The three lowest ³Pᵉ levels of O⁶⁺, with the repulsion screened at κ = 0.6

Two electrons move in continuous space around a fixed nucleus of charge 8. In atomic units,
H = p₁²/2 + p₂²/2 − 8/r₁ − 8/r₂ + exp(−0.6r₁₂)/r₁₂.
The ³Pᵉ sector has L = 1, even parity and antisymmetry in the positions of 1 and 2. It has no s orbitals, so its continuum starts at E∞ = −8, the 2p energy of O⁷⁺. Enclose its lowest levels E₁ ≤ E₂ ≤ E₃, relative to the binding energies Bₖ = E∞ − Eₖ, taking the bound on E₄ from a homotopy.

Bounds and the final ranges are rounded outwards (lower ends down, upper ends up), but Ritz values along the path to the nearest. Gaps, shortfalls and margins come from the printed numbers, unless stated otherwise.

The start. Dropping exp(−0.6r₁₂)/r₁₂ leaves the hydrogenic H(0), whose lowest ³Pᵉ levels are at least −16.000 (2p²), −11.556 (2p3p), −10.000 (2p4p), −9.280 (2p5p), −8.889 (2p6p), −8.654 (2p7p), −8.500 (2p8p), −8.396 (2p9p) and −8.320 (2p10p).

The homotopy. H(t) = H(0) + t × exp(−0.6r₁₂)/r₁₂ increases with t, so a lower bound on a level holds for all later t. Each step picks a t at which level j is still under the known bound ρ on level j + 1, and bounds level j by Temple's inequality, Eⱼ ≥ ⟨H⟩ − σ²/(ρ − ⟨H⟩), for a function of 107 terms with variance σ². It starts from H(0)'s level 5, and rounds each bound down:
t | known | ⟨H(t)⟩ | σ² | new
1 | E₅ ≥ −8.889 | −9.2105 | 1.15e-5 | E₄ ≥ −9.211
So the index falls from 5 to 4, and that level's Ritz value at t = 1 is −9.210.

The lowest Ritz values along the path, in the homotopy's space of 107 terms:
t | E₁ | E₂ | E₃ | E₄
0 | −16.000 | −11.556 | −10.000 | −9.280
0.25 | −15.790 | −11.461 | −9.962 | −9.262
0.5 | −15.585 | −11.369 | −9.925 | −9.245
0.75 | −15.384 | −11.280 | −9.889 | −9.227
1 | −15.187 | −11.194 | −9.854 | −9.210

Temple and Lehmann. Take the bound on E₄ as ρ = −9.211. No level lies between E₃ and ρ, so (H − E₃)(H + 9.211) ≥ 0. Any ψ with ⟨H⟩ < −9.211 and variance σ² then gives E₃ ≥ ⟨H⟩ − σ²/(−9.211 − ⟨H⟩). Temple's bound uses the third Rayleigh–Ritz function, and Lehmann's the function that maximizes the right-hand side, among
ψ = AP(Ω) exp(−4r₁ − 2.3r₂) + AP(Ω − 2) exp(−6r₁ − 6r₂) − (1 ↔ 2),
where wⱼ = xⱼ + iyⱼ, A = w₁z₂ − z₁w₂, and each P(n) is any polynomial of degree n in r₁, r₂, r₁₂ (absent for n < 0). The table gives the Ritz upper bound, that function's variance, the two lower bounds, and the gap from Lehmann to Ritz.
Ω | terms | Ritz | σ² | Temple | Lehmann | gap/B₃ | seconds
1 | 4 | −5.9 | 26.0 | – | – | – | 0.01
2 | 11 | −9.686 | 1.42 | −12.7 | −10.8 | 0.60 | 0.03
3 | 23 | −9.847 | 0.0799 | −9.98 | −9.865 | 0.0097 | 0.06
4 | 42 | −9.85408 | 0.00410 | −9.8605 | −9.85476 | 3.7e-4 | 0.1
5 | 69 | −9.854275 | 9.42e-5 | −9.85443 | −9.854317 | 2.3e-5 | 0.3
6 | 106 | −9.8542785 | 5.47e-6 | −9.8542871 | −9.8542828 | 2.3e-6 | 0.5
Up to Ω = 1 the Ritz value exceeds −9.211, so no lower bound is given. At Ω = 3, by the unrounded values, Lehmann gives up about 0.0079 in ⟨H⟩ to cut σ² from 0.0799 to 0.0156. Interval arithmetic certifies −9.8542828 ≤ E₃ ≤ −9.8542785, and the upper bound gives the scale B₃ ≈ 1.854.

A certificate of 10 terms:
ψ = (1 − 1.69r₂ + 0.188r₁₂ + 0.551r₂² − 0.396r₂r₁₂ − 0.238r₂³ + 0.181r₂²r₁₂ + 0.00494r₁₂³ + 0.134r₂⁴ − 0.0128r₂²r₁₂²) A exp(−4r₁ − 2.3r₂) − (1 ↔ 2)
has ⟨H⟩ ≈ −9.85200 and σ² ≈ 0.00437. Subtracting 0.00437/0.641 gives E₃ ≥ −9.8589, which is 0.0025 B₃ short of the upper bound. Refitting without each term in turn, with unrounded coefficients, multiplies the shortfall by 88, 68, 9.1, 6.1, 6.1, 2.5, 3.4, 1.2, 12, 1.6.

What mattered for E₃. With the space at Ω = 5 restricted in one way at a time, the unrounded bounds lie this far from the unrounded Ritz value at Ω = 6, in units of B₃:
restriction | terms | Ritz above | Lehmann below
full space | 69 | 1.5e-6 | 2.1e-5
without exp(−6r₁ − 6r₂) | 56 | 6.1e-6 | 1.6e-4
no r₁₂ in P | 27 | 5.1e-4 | 0.012
even powers of r₁₂ in P | 42 | 5.7e-5 | 0.0056
P linear in r₁₂ | 46 | 9.3e-6 | 6.1e-4
P quadratic in r₁₂ | 58 | 1.8e-6 | 5.6e-5

Level 2. The lower bound on E₃, rounded down, now serves as ρ = −9.86, with
ψ = AP(Ω) exp(−4r₁ − 3r₂) + AP(Ω − 2) exp(−6r₁ − 6r₂) − (1 ↔ 2).
Ω | terms | Ritz | σ² | Temple | Lehmann | gap/B₂ | seconds
1 | 4 | −10.99 | 1.145 | −12.1 | −11.91 | 0.29 | 0.02
2 | 11 | −11.189 | 0.0705 | −11.243 | −11.203 | 0.0044 | 0.05
3 | 23 | −11.19394 | 0.00296 | −11.1962 | −11.19469 | 2.3e-4 | 0.09
4 | 42 | −11.194053 | 1.76e-4 | −11.19419 | −11.194150 | 3.0e-5 | 0.2
5 | 69 | −11.194055 | 2.33e-5 | −11.194073 | −11.194069 | 4.4e-6 | 0.3
6 | 106 | −11.19405568 | 2.64e-6 | −11.1940577 | −11.1940572 | 4.8e-7 | 0.7
At Ω = 2, by the unrounded values, Lehmann gives up about 0.0063 in ⟨H⟩ to cut σ² from 0.0705 to 0.0248. So −11.1940572 ≤ E₂ ≤ −11.19405568, and the upper bound gives the scale B₂ ≈ 3.194.

A certificate of 9 terms:
ψ = (1 − 0.79r₁ + 0.14r₁₂ − 1.1r₂² + 0.48r₁r₂ − 0.26r₂r₁₂ + 0.18r₁r₁₂ − 0.14r₁r₂r₁₂ + 0.02r₂r₁₂²) A exp(−4r₁ − 3r₂) − (1 ↔ 2)
has ⟨H⟩ ≈ −11.18363 and σ² ≈ 0.0260. Subtracting 0.0260/1.32363 gives E₂ ≥ −11.2033, which is 0.0029 B₂ short of the upper bound. Refitted without each term in turn, the shortfall grows by factors of 170, 12, 3.0, 68, 4.4, 1.9, 1.3, 1.6, 1.1.

Uncertified moments of three trial functions for E₂, where a cusp is the mean logarithmic slope of ψ/A at contact:
function | Ritz, Ω = 2 | Lehmann, Ω = 2 | Ritz, Ω = 6
⟨r₁⟩ = ⟨r₂⟩ | 1.138 | 1.110 | 1.157
⟨r₁₂⟩ | 1.776 | 1.725 | 1.810
⟨1/r₁₂⟩ | 0.7214 | 0.7506 | 0.7119
cusp in r₁ (Kato's value: −4) | −4.160 | −4.026 | −3.999
cusp in r₁₂ (Kato's value: 0.25) | 0.117 | 0.158 | 0.245

Level 1. The lower bound on E₂, rounded down, now serves as ρ = −11.2, with
ψ = AP(Ω) exp(−4r₁ − 4r₂) + AP(Ω − 2) exp(−8.8r₁ − 8.8r₂) − (1 ↔ 2).
Ω | terms | Ritz | σ² | Temple | Lehmann | gap/B₁ | seconds
0 | 1 | −15.1537 | 0.365 | −15.247 | −15.247 | 0.013 | 0.01
1 | 3 | −15.1847 | 0.0428 | −15.196 | −15.1920 | 0.0010 | 0.01
2 | 8 | −15.186487 | 0.00368 | −15.18742 | −15.18724 | 1.0e-4 | 0.03
3 | 16 | −15.186547 | 7.56e-4 | −15.18674 | −15.18670 | 2.1e-5 | 0.05
5 | 47 | −15.1865590 | 2.514e-5 | −15.1865654 | −15.1865632 | 5.8e-7 | 0.1
So −15.1865632 ≤ E₁ ≤ −15.1865590, and the upper bound gives the scale B₁ ≈ 7.187.

A certificate of 8 terms:
ψ = (1 + 0.19r₁₂ + 0.24r₂² − 0.12r₁r₂ + 0.21r₂r₁₂ − 0.12r₁₂² − 0.13r₂²r₁₂ + 0.029r₁₂³) A exp(−4r₁ − 4r₂) − (1 ↔ 2)
has ⟨H⟩ ≈ −15.186168 and σ² ≈ 0.00274. Subtracting 0.00274/3.986168 gives E₁ ≥ −15.18686, which is 4.2e-5 B₁ short of the upper bound. Refitted without each term in turn, the shortfall grows by factors of 1100, 20, 12, 5.8, 3.8, 6.2, 2.6, 2.6.

Where the slack in E₁ is. By quadrature, each range of the larger distance holds these shares of the Ritz function's probability and variance:
max(r₁, r₂) | probability at Ω = 3 | σ² at Ω = 2 | σ² at Ω = 3
below 0.2 | < 0.1% | 1.7% | 1.1%
0.2 to 0.5 | 11.3% | 31.9% | 39.2%
0.5 to 1 | 65.5% | 43.0% | 41.4%
1 to 2 | 23.0% | 22.7% | 16.9%
above 2 | 0.2% | 0.7% | 1.4%

What the starting level buys:
start at t = 0 | steps in t | E₄ ≥ | margin over E₃'s upper bound, in B₃
E₄ ≥ −9.28 | none | −9.28 | 0.31
E₅ ≥ −8.889 | 1 | −9.211 | 0.35
E₆ ≥ −8.654 | 1, 1 | −9.211 | 0.35
E₇ ≥ −8.5 | 1, 1, 1 | −9.211 | 0.35
E₈ ≥ −8.396 | 1, 1, 1, 1 | −9.211 | 0.35
E₉ ≥ −8.32 | 1, 1, 1, 1, 1 | −9.211 | 0.35

What follows. One unit of energy is about 27.211 eV, and the approximate values come from the lower ends. The last 2 columns show how far each lower bound falls short of the best upper one, divided by that level's scale.
k | Bₖ | ≈ Bₖ in eV | H(0) | Lehmann
1 | 7.1865590 to 7.1865632 | 196 | 0.11 | 5.8e-7
2 | 3.19405568 to 3.19405720 | 86.9 | 0.11 | 4.8e-7
3 | 1.8542785 to 1.8542828 | 50.5 | 0.079 | 2.3e-6
The fourth ³Pᵉ level is bound by at most 1.3.